Klein–Gordon levels of a spinless particle in an inverse square root, from both sides

In the continuum in two dimensions (ħ = c = 1, unit mass), (E − V)²ψ = (1 − ∇²)ψ with V = −0.1/√r. Bound the lowest positive E for |m| = 1, |m| = 2 and |m| = 3. Errors are relative to the binding energy 1 − E.

Bounds are rounded outwards (lower ones down, upper ones up). Errors come from the printed numbers.

In each sector, and for any φ(r), completing a square gives 1 − ∇² ≥ M = 1 + φ′ + (2|m| + 1)φ/r − φ². A solution needs (E − V)² ≥ M somewhere, and V ≤ 0, so E ≥ inf L with L = V + √M. From above, a trial energy E < 1 is at or above the level once ⟨(E − V)²⟩ ≥ 1 + ⟨p²⟩ in some state, so any reduced radial function u gives E ≤ ⟨V⟩ + √(1 + ⟨p²⟩ − ⟨V²⟩ + ⟨V⟩²). From a simple start, and with coefficients from convex optimization, each step adds the term that does best and can be rounded and proved in interval arithmetic, with near ties going to the shorter formula. A few of the others, picked by rank, are compared with it, using unrounded and uncertified optima. The tables give L at a few radii, the lower bound's error, and the time to round and prove it. Errors are measured from the middle of a validated node count's interval.

Take |m| = 1.
1. With φ = 0.12, M = 0.36/r + 0.9856 and L ≥ 0.9788, tightest at r ≈ 13.
2. Adding r/(10 + r) removes 97% of the error. That gain would be 94% as large with e^(−0.1r) and 58% with 1/(50 + r). With φ = 0.053 + 0.1054r/(10 + r), M = 0.159/r + 0.997191 + 0.4216/(10 + r) − 0.0111724r/(10 + r) − 0.1054r/(10 + r)² − 0.01110916r²/(10 + r)² and L ≥ 0.979867, tightest at r ≈ 5.6 and 18.
3. Adding e^(−0.1r) removes 70% of the error. That gain would be 74% as large with r e^(−0.05r) and 5.0% with r/(100 + r²). With φ = 0.02 + 0.1494r/(10 + r) + 0.0299e^(−0.1r), φ′ + 3φ/r = 0.06/r + 0.1494(40 + 3r)/(10 + r)² + 0.00299(30/r − 1)e^(−0.1r) and L ≥ 0.979892, tightest at r ≈ 16 and 36.
4. Adding r/(25 + r²) removes 54% of the error. That gain would be 82% as large with r/√(4 + r²) and 4.9% with e^(−0.02r). With φ = 0.017 + 0.1522r/(10 + r) + 0.0273e^(−0.1r) + 0.0298r/(25 + r²), φ′ + 3φ/r = 0.051/r + 0.1522(40 + 3r)/(10 + r)² + 0.00273(30/r − 1)e^(−0.1r) + 0.0596(50 + r²)/(25 + r²)² and L ≥ 0.9798977, tightest at r ≈ 14.
A node count gives 0.97990254 < E < 0.97990255.
step | L(4) | L(9) | L(15) | L(24) | L(40) | error | time
1 | 0.9871 | 0.9794 | 0.9790 | 0.9799 | 0.9815 | 5.5% | 10 ms
2 | 0.979954 | 0.979896 | 0.979875 | 0.979891 | 0.980112 | 0.18% | 60 ms
3 | 0.979961 | 0.979898 | 0.979892 | 0.979895 | 0.979894 | 0.052% | 0.1 s
4 | 0.9798984 | 0.9799025 | 0.9798979 | 0.9799006 | 0.9799006 | 0.024% | 0.2 s
u = r^(3/2) e^(−0.12r) has ⟨p²⟩ = 9/625 = 0.0144, ⟨V⟩ = −√6 √π/160 ≈ −0.027135 and ⟨V²⟩ = 1/1250 = 0.0008, so the root is about 1.007143 and E ≤ 0.98001 (0.53%). u = r^(3/2) e^(−0.128√(r² + 36)) has ⟨p²⟩ ≈ 0.0134819, ⟨V⟩ ≈ −0.0267782 and ⟨V²⟩ ≈ 0.0007701, so the root is about 1.0066920 and E ≤ 0.979914 (0.057%). The Schrödinger level, near 0.9799506 with its rest mass, is too high by about 0.24%.

Take |m| = 2.
1. With φ = 0.1, M = 0.5/r + 0.99 and L ≥ 0.98498, tightest at r ≈ 25.
2. Adding r/(20 + r) removes 98% of the error. That gain would be 96% as large with e^(−0.05r). With φ = 0.047 + 0.0892r/(20 + r), M = 0.235/r + 0.997791 + 0.5352/(20 + r) − 0.0083848r/(20 + r) − 0.0892r/(20 + r)² − 0.00795664r²/(20 + r)² and L ≥ 0.9854167, tightest at r ≈ 32.
3. Adding e^(−0.05r) removes 69% of the error. That gain would be 99% as large with r/(2500 + r²). With φ = 0.022 + 0.12264r/(20 + r) + 0.02257e^(−0.05r), φ′ + 5φ/r = 0.11/r + 0.6132(24 + r)/(20 + r)² + 0.0011285(100/r − 1)e^(−0.05r) and L ≥ 0.9854231, tightest at r ≈ 17 and 33.
A node count gives 0.98542601 < E < 0.98542602.
step | L(10) | L(18) | L(28) | L(41) | L(60) | error | time
1 | 0.98818 | 0.98528 | 0.98502 | 0.98548 | 0.98626 | 3.1% | 10 ms
2 | 0.9854617 | 0.9854203 | 0.9854181 | 0.9854238 | 0.9854874 | 0.064% | 60 ms
3 | 0.9854626 | 0.9854232 | 0.9854233 | 0.9854234 | 0.9854238 | 0.020% | 0.2 s
u = r^(5/2) e^(−0.099r) has ⟨p²⟩ = 0.009801, ⟨V⟩ ≈ −0.0194092 and ⟨V²⟩ = 0.000396, so the root is about 1.0048790 and E ≤ 0.985470 (0.30%). u = r^2.97 e^(−0.117r) has ⟨p²⟩ ≈ 0.00976866, ⟨V⟩ ≈ −0.01943507 and ⟨V²⟩ ≈ 0.00039394, so the root is about 1.00486439 and E ≤ 0.9854294 (0.023%).

Take |m| = 3.
1. With φ = 0.09, M = 0.63/r + 0.9919 and L ≥ 0.988, tightest at r ≈ 39.
2. Adding r e^(−0.01r) removes 95% of the error. That gain would be 98% as large with r/(10000 + r²). With φ = 0.055 + 0.00122r e^(−0.01r), M = 0.385/r + 0.996975 + 0.00976e^(−0.01r) − 0.0001464r e^(−0.01r) − 0.0000014884r²e^(−0.02r) and L ≥ 0.988244, tightest at r ≈ 27 and 57.
3. Adding r e^(−0.2r) removes 52% of the error. That gain would be 79% as large with r/(20 + r). With φ = 0.0555 + 0.001194r e^(−0.01r) − 0.0041r e^(−0.2r), M = 0.3885/r + 0.99691975 + 0.009552e^(−0.01r) − 0.000144474r e^(−0.01r) − 0.000001425636r²e^(−0.02r) − 0.0328e^(−0.2r) + 0.0012751r e^(−0.2r) + 0.0000097908r²e^(−0.21r) − 0.00001681r²e^(−0.4r) and L ≥ 0.9882512, tightest at r ≈ 27 and 51.
A node count gives 0.98825785 < E < 0.98825786.
step | L(20) | L(30) | L(43) | L(59) | L(80) | error | time
1 | 0.98927 | 0.98817 | 0.98802 | 0.98827 | 0.98871 | 2.2% | 20 ms
2 | 0.988292 | 0.988246 | 0.988253 | 0.988246 | 0.988313 | 0.12% | 60 ms
3 | 0.9882531 | 0.9882517 | 0.9882529 | 0.9882553 | 0.9883358 | 0.057% | 0.1 s
u = r^(7/2) e^(−0.089r) has ⟨p²⟩ = 0.007921, ⟨V⟩ ≈ −0.0156643 and ⟨V²⟩ = 89/350000 ≈ 0.0002543, so the root is about 1.0039482 and E ≤ 0.988284 (0.22%). u = r^4.2 e^(−0.106r) has ⟨p²⟩ ≈ 0.00784495, ⟨V⟩ ≈ −0.01565198 and ⟨V²⟩ ≈ 0.00025238, so the root is about 1.00391113 and E ≤ 0.9882592 (0.011%).

Without the node counts, the best bounds above put the steps from one of these levels to the next between 0.005509 and 0.005532, and between 0.002821 and 0.002837.